Free energy of the Ising ferromagnet on the face-centred cubic lattice

The infinite face-centred cubic lattice has a site at each integer (x,y,z). Bonds join sites that differ by (1,0,0), (0,1,0), (0,0,1), (1,−1,0), (1,0,−1) or (0,1,−1). Each site has a spin + or −, and δᵢⱼ is 1 for equal spins and 0 otherwise. The Boltzmann weight has a factor (11/10)^δᵢⱼ for each bond. Up to a shift of the energy's zero, that is H = −ΣJσᵢσⱼ with βJ = 0.048. Z sums these weights on a box of N sites with free boundaries. Bound p = lim (ln Z)/N, which is −βf per site.

Bounds are rounded outwards (lower ones down, upper ones up). Gaps and percentages come from the printed numbers, unless stated otherwise.

The best product state found is uniform. By Gibbs–Bogoliubov, p is at least any state's entropy plus its mean log weight, here ln 2 + 3 ln(11/10), so p ≥ 0.9790.

Order the sites by z, then y, then x, and write the weight as a product of one factor W per site, which depends on that site and on a few earlier ones, its shield. Summing over the last site turns its W into a number R(shield), and so on backwards, so each site multiplies Z by between min R and max R. Moving a positive factor from some sites in one W to their translates in another leaves p unchanged, and can make R more even. Site 0 is the origin, and its shield is the first k of 1, 2, … = (−1,0,0), (1,−1,0), (0,−1,0), (0,1,−1), (1,0,−1), (0,0,−1), (1,1,−1), (2,−1,0), (0,2,−1), (−1,2,−1), (−1,1,−1), (2,0,−1), (1,2,−1), (2,1,−1). Shield states are listed up to reversing all spins.

With nothing moved, only the sites that interact with site 0 matter.
W = (11/10)^(δ₀₁ + δ₀₂ + δ₀₃ + δ₀₄ + δ₀₅ + δ₀₆), so R(++++++) = 1.772 + 1 = 2.772, R(+++++−) = R(++++−+) = R(+++−++) = R(++−+++) = R(+−++++) = R(+−−−−−) = 1.611 + 1.100 = 2.711, R(+++−−−) = R(++−+−−) = R(++−−+−) = R(++−−−+) = R(+−++−−) = R(+−+−+−) = R(+−+−−+) = R(+−−++−) = R(+−−+−+) = R(+−−−++) = 2×1.331 = 2.662, and otherwise R = 2.674.
Hence, rounding outwards, 2.662 ≤ e^p ≤ 2.772, and 0.979 ≤ p ≤ 1.020.

At k = 6, move factors from 2,3 to 0,1; 2,5 to 0,4; 3,6 to 0,4; 4,5 to 0,2 and 4,6 to 0,3.
W = (11/10)^(δ₀₁ + δ₀₂ + δ₀₃ + δ₀₄ + δ₀₅ + δ₀₆) · (93/92)^(δ₀₁ + δ₀₂ + δ₀₃ + 2δ₀₄ − δ₂₃ − δ₂₅ − δ₃₆ − δ₄₅ − δ₄₆). The 32 sums run from R(+−−−−−) = 1.0534 + 1.5932 ≈ 2.647 to R(++++−−) = 1.529 + 1.197 = 2.726.
Hence, rounding outwards, 2.646 ≤ e^p ≤ 2.726, and 0.973 ≤ p ≤ 1.003.

Next, arbitrary moved factors are optimized for each side separately, the lower one by a local search. The upper bound is then the Markov entropy decomposition, which replaces the entropy per site by that of a site given its shield. Gaps are relative to Δ = p − 0.9791, the gain over uniformly random states, which is 0.0081 at the midpoint of the best bounds.
k | shield states | p ≥ | p ≤ | gap/Δ | time
6 | 32 | 0.979 | 0.999 | 247% | 0.06 s
7 | 64 | 0.979 | 0.996 | 210% | 0.08 s
8 | 128 | 0.979 | 0.996 | 210% | 0.1 s
9 | 256 | 0.981 | 0.994 | 160% | 0.2 s
10 | 512 | 0.981 | 0.993 | 148% | 0.3 s
11 | 1,024 | 0.9837 | 0.9908 | 88% | 0.5 s
12 | 2,048 | 0.9859 | 0.9883 | 30% | 0.7 s
13 | 4,096 | 0.9859 | 0.9882 | 28% | 2 s
14 | 8,192 | 0.9861 | 0.9882 | 26% | 4 s

Adding (2,0,−1) at k = 12 divides the gap by 3.0, while adding (2,−1,0) at k = 8 doesn't change it to the digits shown. The table's lower bounds first beat the product state's at k = 9. The Bethe approximation, 0.9859, lies 2.5% of Δ below the best lower bound. At k = 10, the upper bound is 1.020 with nothing moved, no better with one-site factors, 0.994 with pairs, no better with triples and 0.993 with four-site factors, as with all factors. Leaving one site that doesn't interact with site 0 out of the k = 10 shield raises the unrounded upper bound by these shares of Δ: (1,1,−1) 35%, (2,−1,0) 0.46%, (0,2,−1) 35%, (−1,2,−1) 3.6%.

The local distribution that attains the k = 14 upper bound has, uncertified, ⟨δᵢⱼ⟩ = 0.537, against 0.500 in the product state. With the weight (11/10)^(δᵢⱼ) changed to w^(δᵢⱼ), w = 22/21 gives p ≤ 0.8346 and w = 231/200 gives p ≤ 1.1508. As p is convex in ln w, with slope 6⟨δᵢⱼ⟩, chords to p ≥ 0.9861 prove 0.517 ≤ ⟨δᵢⱼ⟩ ≤ 0.563, averaged over bonds. For the entropy s = p − 6⟨δᵢⱼ⟩ ln(11/10) that means 0.664 ≤ s ≤ 0.693, out of ln 2 = 0.693.